A sum of squares for the Hubbard model on a square pyramid

The operator cᵢσ removes an electron of spin σ, with nᵢσ = c†ᵢσcᵢσ and nᵢ = nᵢ↑ + nᵢ↓. Summing over both spins, over all sites and over the bonds 1–2, 1–4, 1–5, 2–3, 2–5, 3–4, 3–5, 4–5, H = −Σ t(c†ᵢσcⱼσ + h.c.) + Σ U nᵢ↑nᵢ↓. There are N particles. Enclose the lowest eigenvalue E₀ for
  t = 2 on 1–2, 1–4, 2–3, 3–4 and 3 elsewhere; U = −4; N = 2

The aim is to write the energy as a constant plus squares A†A, whose means cannot be negative. H is unchanged by complex conjugation, ↑ ↔ ↓ and the site permutations (1 2 3 4) and (1 3). Average the ground state over the group that these generate, and write ≃ between operators that then have equal means. Then H ≃ −32c†₁↑c₂↑ − 48c†₁↑c₅↑ − 16n₁↑n₁↓ − 4n₅↑n₅↓. Take
  A₁ = 5c₄↑ − 3c₅↑ − 2n₄↓c₄↑
    A₁†A₁ = 25n₄↑ + 9n₅↑ − 16n₄↑n₄↓ − (15c†₄↑c₅↑ − 6n₄↓c†₄↑c₅↑ + h.c.) ≃ 25n₁↑ + 9n₅↑ − 30c†₁↑c₅↑ − 16n₁↑n₁↓ + 12n₁↑c†₁↓c₅↓
  A₂ = 2n₁↑ − n₁↓ + 2n₅↑ − 2n₅↓ (a G condition, as squares of one-body operators are called)
    A₂² = 4n₁↑ + n₁↓ + 4n₅↑ + 4n₅↓ − 4n₁↑n₁↓ + 8n₁↑n₅↑ − 8n₁↑n₅↓ − 4n₁↓n₅↑ + 4n₁↓n₅↓ − 8n₅↑n₅↓ ≃ 5n₁↑ + 8n₅↑ − 4n₁↑n₁↓ + 12n₁↑n₅↑ − 12n₁↑n₅↓ − 8n₅↑n₅↓
  A₃ = n₁↑ − c†₁↑c₂↑ (a G condition)
    A₃†A₃ = n₁↑ + n₂↑ − n₁↑n₂↑ − (c†₁↑c₂↑ + h.c.) ≃ 2n₁↑ − 2c†₁↑c₂↑ − n₁↑n₂↑
  A₄ = 2n₁↓ + 5n₅↑ − 8c†₅↑c₁↑ − 2n₁↑n₁↓
    A₄†A₄ = 64n₁↑ + 4n₁↓ + 25n₅↑ − 4n₁↑n₁↓ − 64n₁↑n₅↑ + 20n₁↓n₅↑ − 20n₁↑n₁↓n₅↑ − (40c†₁↑c₅↑ + 16n₁↓c†₁↑c₅↑ + h.c.) ≃ 68n₁↑ + 25n₅↑ − 80c†₁↑c₅↑ − 4n₁↑n₁↓ − 64n₁↑n₅↑ + 20n₁↑n₅↓ − 32n₁↑c†₁↓c₅↓ − 20n₁↑n₁↓n₅↑
  (Σn − 2) ≃ −2 + 8n₁↑ + 2n₅↑, whose mean is 0
Let W = 16A₁†A₁ + 10A₂² + 319A₃†A₃ + 6A₄†A₄ − 187(Σn − 2), and compare it with the energy term by term:
operator | coefficient in W | in 20H
c†₁↑c₂↑ | 319·(−2) = −638 | −640
c†₁↑c₅↑ | 16·(−30) + 6·(−80) = −960 | −960
n₁↑n₁↓ | 16·(−16) + 10·(−4) + 6·(−4) = −320 | −320
n₅↑n₅↓ | 10·(−8) = −80 | −80
n₁↑ | 16·25 + 10·5 + 319·2 + 6·68 − 187·8 = 0 | 0
n₅↑ | 16·9 + 10·8 + 6·25 − 187·2 = 0 | 0
n₁↑c†₁↓c₅↓ | 16·12 + 6·(−32) = 0 | 0
n₁↑n₅↑ | 10·12 + 6·(−64) = −264 | 0
n₁↑n₅↓ | 10·(−12) + 6·20 = 0 | 0
n₁↑n₂↑ | 319·(−1) = −319 | 0
n₁↑n₁↓n₅↑ | 6·(−20) = −120 | 0
1 | −187·(−2) = 374 | 0
So 20H ≃ W − 374 − 2c†₁↑c₂↑ + 319n₁↑n₂↑ + 264n₁↑n₅↑ + 120n₁↑n₁↓n₅↑. As ⟨W⟩ ≥ 0 and products of n's have means in [0, 1] and the other terms in [−½, ½], E₀ ≥ (−374 − 1)/20 = −75/4 = −18.75.

For an upper bound, fill the orbital (2, 2, 2, 2, 3) with both spins. Then γᵢⱼ = ⟨c†ᵢcⱼ⟩ for one spin is the sum of vᵢvⱼ/|v|² over the orbitals v, so γ₁₁ = γ₂₂ = γ₃₃ = γ₄₄ = γ₁₂ = γ₁₄ = γ₂₃ = γ₃₄ = 4/25, γ₅₅ = 9/25, γ₁₅ = γ₂₅ = γ₃₅ = γ₄₅ = 6/25. By Wick's theorem, ⟨nᵢnⱼ⟩ = γᵢᵢγⱼⱼ − γᵢⱼ², without the last term for opposite spins, so ⟨n₁↑n₁↓⟩ = ⟨n₂↑n₂↓⟩ = ⟨n₃↑n₃↓⟩ = ⟨n₄↑n₄↓⟩ = 16/625, ⟨n₅↑n₅↓⟩ = 81/625. This gives −32·(4/25) − 48·(6/25) = −416/25 from the hopping and −16·(16/625) − 4·(81/625) = −116/125 from the interaction. So ⟨H⟩ = −17.568.

Hence −18.75 ≤ E₀ ≤ −17.568, a gap of 7.1% of the energy that the trial state gains by hopping (16.64). Numerically (uncertified) E₀ ≈ −17.7022, so the lower bound has 89% of the slack. Of the unrounded lower bound's slack in the ground state, in shares rounded to add up, the squares in turn hold 3%, 81%, 4%, 9%, and the leftover terms 3%.